Electron capture from hydrogen (n = 1) into V²²⁺ (n = 13)

An electron in ℝ³ has H = −½Δ − 23/r_A − 1/r_B in atomic units, with A and B fixed R apart. In ξ = (r_A+r_B)/R and η = (r_B−r_A)/R, the level 13qσ of VH²³⁺ has axial angular momentum m = 0, no node in ξ and 12 nodes in η, and 14rσ has one more in η (the names are those of the united atom). How close do their energies E come for 18 ≤ R ≤ 22?

Bounds are rounded outwards (lower ones down, upper ones up). Percentages and the tables' bounds on the gap come from the printed numbers.

A's n = 13 parabolic state with n₁ = 0, n₂ = 12 has E ≈ −1.565 − 1/R − 234/(23R²) − 111.2/R³, and B's n = 1 state with n₂ = 0 has E ≈ −1/2 − 23/R. To order 1/R these uncertified curves meet at 22/(180/169) = 20.7, and with all their terms at 19.9. Their combinations have 12 + 0 = 12 or 13 nodes in η.

With E = −2p²/R², 2r_Ar_B(H−E) is the sum of X = −∂(ξ²−1)∂ + p²(ξ²−1) − 24Rξ on ξ > 1 and Y = −∂(1−η²)∂ + p²(1−η²) − 22Rη on |η| < 1. Both levels use X's lowest eigenvalue α, with Y's 13th or 14th β. Those never coincide, so 13qσ and 14rσ can't cross. As α + β grows with p and vanishes at a level, the level is above a trial energy exactly when α + β > 0 there. On Laguerre and Legendre series, X and Y are diagonal plus a sum of squares. Dropping the squares beyond a cut gives exact floors under α and β, and zeroing the coefficients beyond it gives ceilings.
At R = 19.75 and p = 18.1, 13qσ has α ≤ −452.9 and β ≤ 452.5, so α + β ≤ −0.4, and 14rσ has α ≥ −453.0 and β ≥ 453.8, so α + β ≥ 0.8. In Y, 327.6(1−η²) − 434.5η crests at η = −0.66 with the value 471.7, 19.2 above 13qσ's β ≈ 452.5, so the electron has to tunnel from B to A.

At 19.75, cuts at N Laguerre and L Legendre terms give:
N | L | 13qσ | 14rσ | apart by at least | time
3 | 24 | [−3.84, −1.65] | [−3.03, −1.47] | overlap | 30 ms
3 | 27 | [−2.72, −1.67] | [−2.26, −1.58] | overlap | 30 ms
3 | 30 | [−1.740, −1.677] | [−1.732, −1.653] | overlap | 30 ms
4 | 33 | [−1.6871, −1.6838] | [−1.6688, −1.6665] | 0.015 | 30 ms
4 | 36 | [−1.6848, −1.6844] | [−1.6674, −1.6670] | 0.017 | 40 ms
5 | 36 | [−1.6846, −1.6844] | [−1.6671, −1.6670] | 0.0173 | 30 ms

From 18 to 22 the two trade places. The last column has each one's probability (uncertified) of being on B's side of the crest in Y's potential.
R | 13qσ | 14rσ | gap ≤ | on B
18 | [−1.794, −1.793] | [−1.701, −1.700] | 0.094 | 0.90, 0.09
19 | [−1.725, −1.724] | [−1.685, −1.684] | 0.041 | 0.85, 0.13
19.5 | [−1.696, −1.695] | [−1.675, −1.674] | 0.022 | 0.64, 0.34
19.75 | [−1.68450, −1.68449] | [−1.66704, −1.66703] | 0.0175 | 0.35, 0.63
20 | [−1.678, −1.677] | [−1.656, −1.655] | 0.023 | 0.12, 0.86
20.5 | [−1.670, −1.669] | [−1.630, −1.629] | 0.041 | 0.02, 0.96
22 | [−1.66, −1.65] | [−1.56, −1.55] | 0.11 | <0.01, 0.98

A table says nothing between its rows, but the product RE falls as R grows, by the virial theorem. So on a stretch [x, y] the gap is at least (y × 14rσ's floor at y − x × 13qσ's ceiling at x)/y. For instance,
on [20.9, 22], (20.9×1.664 − 22×1.552)/22 ≥ 0.0288;
on [20.36, 20.9], (20.36×1.671 − 20.9×1.608)/20.9 ≥ 0.0198;
on [20.07, 20.36], (20.07×1.676 − 20.36×1.637)/20.36 ≥ 0.0151;
on [19.78, 19.9], (19.78×1.6834 − 19.9×1.6607)/19.9 ≥ 0.0125;
on [19.67, 19.78], (19.67×1.6875 − 19.78×1.6659)/19.78 ≥ 0.0122;
on [19.54, 19.67], (19.54×1.6934 − 19.67×1.6699)/19.67 ≥ 0.0123;
on [18.93, 19.34], (18.93×1.729 − 19.34×1.679)/19.34 ≥ 0.0133;
on [18, 18.93], (18×1.793 − 18.93×1.686)/18.93 ≥ 0.0189.
10 stretches prove a gap of at least 0.0100, 22 stretches (0.8 s) prove 0.0160, and 52 stretches (2.0 s) prove 0.0172. So the least gap is in [0.0172, 0.0175], which fixes it to 1.7%; its top end is 3.5% of hydrogen's n = 1 binding energy.

The slopes of the two series differ by 22/R² − 20.3/R³ − 334/R⁴ = 0.0513 at R = 19.8. With that, Landau–Zener theory (no bound) gives even odds of capture in one passage at the radial speed π(0.0175)²/(2 ln 2 × 0.0513) = 0.014.